The anatomy of a DQG certificate for doublet Mg₂⁻ at 5.3 Å, (5e, 8o)

The bond is stretched from 3.14 to 5.3 Å. H is the Coulomb Hamiltonian of 5 electrons in the 8 natural orbitals of a ²B₃u CASSCF/def2-TZVP solution, with 10 inner orbitals (3 ag, 1 b₂g, 1 b₃g, 3 b₁u, 1 b₂u, 1 b₃u) kept full. This finite model is defined by its integrals in double precision, and its lower bounds say nothing about the continuum.

Orbitals (D2h labels; main atomic weights):
1 (ag): σ; Mg 3s 99%
2 (b₁u): σ*; Mg 3s 98%
3 (b₃u): π; Mg 3p 94%
4 (ag): σ; Mg 3p 97%
5 (b₂u): π; Mg 3p 98%
6 (b₃g): π*; Mg 3p 99%
7 (b₁u): σ*; Mg 3p 95%
8 (b₂g): π*; Mg 3p 100%

The determinant Φ with occupations |22100000⟩ and unpaired spins up lies at −399.1714 hartree. E is H's lowest doublet eigenvalue, in millihartree (mEh) from there, and −E will be called the correlation energy. Which spin and symmetry blocks of the D, Q and G conditions carry the lower bound, and which squares hold its slack?

Energy bounds are rounded outwards (lower ones down, upper ones up). The gaps and percentages that follow come from the printed numbers, except the channels' shares in Φ and Ψ, which are rounded to add up to 100%.

⟨H⟩ is linear in the one- and two-electron density matrices (the moments), so its minimum under conditions that every state obeys is a lower bound, here certified in interval arithmetic. The minimizing moments are called the optimum. With annihilators a, occupations n = a†a and their total N, ⟨B†B⟩ ≥ 0 for any linear combination B of monomials aa (D), a†a† (Q) or a†a (G). For aaa (T1) or a†aa (T2), the three-electron terms cancel in ⟨B†B + BB†⟩ ≥ 0. T2′ is ⟨B†B + CC†⟩ ≥ 0, where C is of type a†aa and B adds single annihilators to it. The moments are averaged over the doublet (Φ's and Ψ's below, too), and obey the sum rules ⟨S²⟩ = 3/4 and ⟨X(N − 5)⟩ = 0 for X = 1 or a†a. So the 5 electrons form 4 singlet and 6 triplet pairs, and the 11 holes 35/2 and 75/2. The singlet operators are P(p,q) = (a_p↑a_q↓ + a_q↑a_p↓)/√2, P(p,p) = a_p↑a_p↓ and C(p,q) = (a†_p↑a_q↑ + a†_p↓a_q↓)/√2, and the triplets are represented by R(p,q) = a_p↑a_q↑ and M(p,q) = a†_p↑a_q↓. Each condition thus splits into a singlet and a triplet channel, which are matrices with a row for each operator.

Full CI (126 ²B₃u functions) gives a state Ψ with the leading weights |22100000⟩ 0.867, |11101100⟩ 0.026, |11110010⟩ 0.023, |02120000⟩ 0.0078, |11200001⟩ 0.0078, |20120000⟩ 0.0074 and occupations 1.876, 1.862, 1.002, 0.066, 0.057, 0.055, 0.048, 0.033. Another doublet lies only about 21 mEh higher, so an optimum may resemble a mixture of states more than Ψ. Ψ proves E ≤ −50.82 and is numerically exact, so a lower bound's gap to that is its own slack. DQG gives E ≥ −71.2 in 0.07 s, a gap of 20.38 mEh, or 40% of the correlation energy.

The multipliers found write H − L = Σ w B†B, with L the bound and w ≥ 0 in mEh, up to the sum rules and the spin average. So in Φ the squares add up to −L = 71.2 mEh. These are the largest, with the leading terms of each normalized B (all such details are uncertified).
block | terms of B that annihilate Φ | its other terms | w | ⟨B†B⟩ in Φ | product
Q singlet Ag | 0.69 P†(1,1) + 0.65 P†(2,2) + 0.12 P†(3,3) + … | 0.17 P†(8,8) + 0.13 P†(4,4) + 0.12 P†(5,5) + 0.12 P†(6,6) + 0.11 P†(7,7) | 114 | 0.085 | 9.69
Q singlet B₁u | 0.95 P†(1,2) + … | −0.22 P†(3,8) − 0.17 P†(4,7) − 0.17 P†(5,6) | 114 | 0.079 | 9.01
G singlet B₁u | 0.42 C(1,2) + 0.39 C(2,1) − 0.39 C(3,8) + … | −0.15 C(8,3) − 0.04 C(4,2) | 597 | 0.012 | 7.16
D singlet Ag | 0.43 P(8,8) + 0.42 P(3,3) + 0.40 P(7,7) + … | 0.21 P(2,2) + 0.20 P(1,1) | 85.0 | 0.087 | 7.40
That is 47% of the sum.

In Ψ they add up to the gap, and the bound would be exact if every B annihilated Ψ. These are the largest there.
block | terms of B that annihilate Φ | its other terms | w | ⟨B†B⟩ in Ψ | product
G singlet B₁u | 0.42 C(1,2) + 0.39 C(2,1) − 0.39 C(3,8) + … | −0.15 C(8,3) − 0.04 C(4,2) | 597 | 0.012 | 7.16
G singlet B₃u | 0.67 C(2,8) − 0.65 C(1,3) − 0.19 C(3,4) + … | 0.17 C(8,2) − 0.14 C(3,1) − 0.12 C(4,3) | 97.9 | 0.022 | 2.15
G singlet B₂g | 0.68 C(1,8) − 0.66 C(2,3) + 0.25 C(3,7) + … | 0.12 C(8,1) + 0.12 C(7,3) − 0.11 C(3,2) | 76.1 | 0.021 | 1.60
Q singlet Ag | 0.69 P†(1,1) + 0.65 P†(2,2) + 0.12 P†(3,3) + … | 0.17 P†(8,8) + 0.13 P†(4,4) + 0.12 P†(5,5) + 0.12 P†(6,6) + 0.11 P†(7,7) | 114 | 0.012 | 1.37
That is 60% of the sum.

Each channel's share of those two sums, over all its squares before rounding, and the bound without it:
channel | rows | in Φ | in Ψ | E ≥ without it | factor on the gap
D singlet | 36 | 22% | 12% | −96.7 | ×2.25
D triplet | 28 | < 1% | 3% | −72.6 | ×1.07
Q singlet | 36 | 26% | 13% | −75.0 | ×1.19
Q triplet | 28 | < 1% | < 1% | −71.2 | ×1.00
G singlet | 64 | 48% | 63% | −320 | ×13.2
G triplet | 64 | 4% | 9% | −96.0 | ×2.22

Without the G singlet, the optimum violates G, for example on orbitals 1 [σ], 2 [σ*], 5 [π] and 6 [π*]. Take B₁ = a†₆↓a₅↓ and B₂ = a†₁↑a₂↑.
rounded mean of | Ψ | optimum
B₁†B₁ = n₅↓(1−n₆↓) = n₅↓ − n₅↓n₆↓ | 0.028 | 0.123
B₂†B₂ = (1−n₁↑)n₂↑ = n₂↑ − n₁↑n₂↑ | 0.057 | −0.063
B₁†B₂ = a†₅↓a₆↓a†₁↑a₂↑ = a†₁↑a†₅↓a₆↓a₂↑ | 0.013 | 0.285
The last column's −0.063 for B₂ is already impossible, and the cross term makes it worse. For B = B₁ − B₂, ⟨B†B⟩ = 0.123 − 0.063 − 2×0.285 = −0.510, against 0.059 in Ψ.

Without the D singlet, the optimum violates D, for example on orbitals 3 [π] and 8 [π*]. Take B₁ = a₈↓a₈↑ and B₂ = a₃↓a₃↑.
rounded mean of | Ψ | optimum
B₁†B₁ = n₈↑n₈↓ | 0.009 | 0.004
B₂†B₂ = n₃↑n₃↓ | 0.008 | −0.047
B₁†B₂ = a†₈↑a†₈↓a₃↓a₃↑ | 0.000 | −0.147
The last column's −0.047 for B₂ is already impossible, and the cross term makes it worse. For B = B₁ + B₂, ⟨B†B⟩ = 0.004 − 0.047 − 2×0.147 = −0.337, against 0.017 in Ψ.

Without the G triplet, the optimum violates G, for example on orbital 2 [σ*]. For B = a†₂↑a₂↓, B†B = (1−n₂↑)n₂↓ = n₂↓ − n₂↑n₂↓ has the mean 0.033 in Ψ, but −0.150 in that optimum.

Without the D triplet, the optimum violates D, for example on orbitals 3 [π] and 8 [π*]. For B = a₈↑a₃↑, B†B = n₃↑n₈↑ has the mean 0.009 in Ψ, but −0.038 in that optimum.

Dropping a single symmetry block of G gives these lower bounds, and factors on the gap.
symmetry | rows | singlet | triplet
Ag | 12 | −84.8 (×1.67) | −84.2 (×1.64)
B₁g | 4 | −71.2 (×1.00) | −71.2 (×1.00)
B₂g | 8 | −77.0 (×1.28) | −71.3 (×1.00)
B₃g | 8 | −74.3 (×1.15) | −71.2 (×1.00)
Au | 4 | −71.2 (×1.00) | −71.2 (×1.00)
B₁u | 12 | −308 (×12.6) | −78.2 (×1.34)
B₂u | 8 | −79.2 (×1.39) | −71.2 (×1.00)
B₃u | 8 | −83.5 (×1.60) | −71.3 (×1.00)

Adding three-index channels to DQG, one at a time:
added | rows | E ≥ | gap closed | seconds
T1 doublet | 168 | −69.21 | 9.8% | 0.1
T1 quartet | 56 | −71.2 | 0% | 0.07
T2′ doublet | 520 | −56.83 | 71% | 0.4
T2′ quartet | 224 | −69.06 | 11% | 0.1
all four | 968 | −56.83 | 71% | 0.6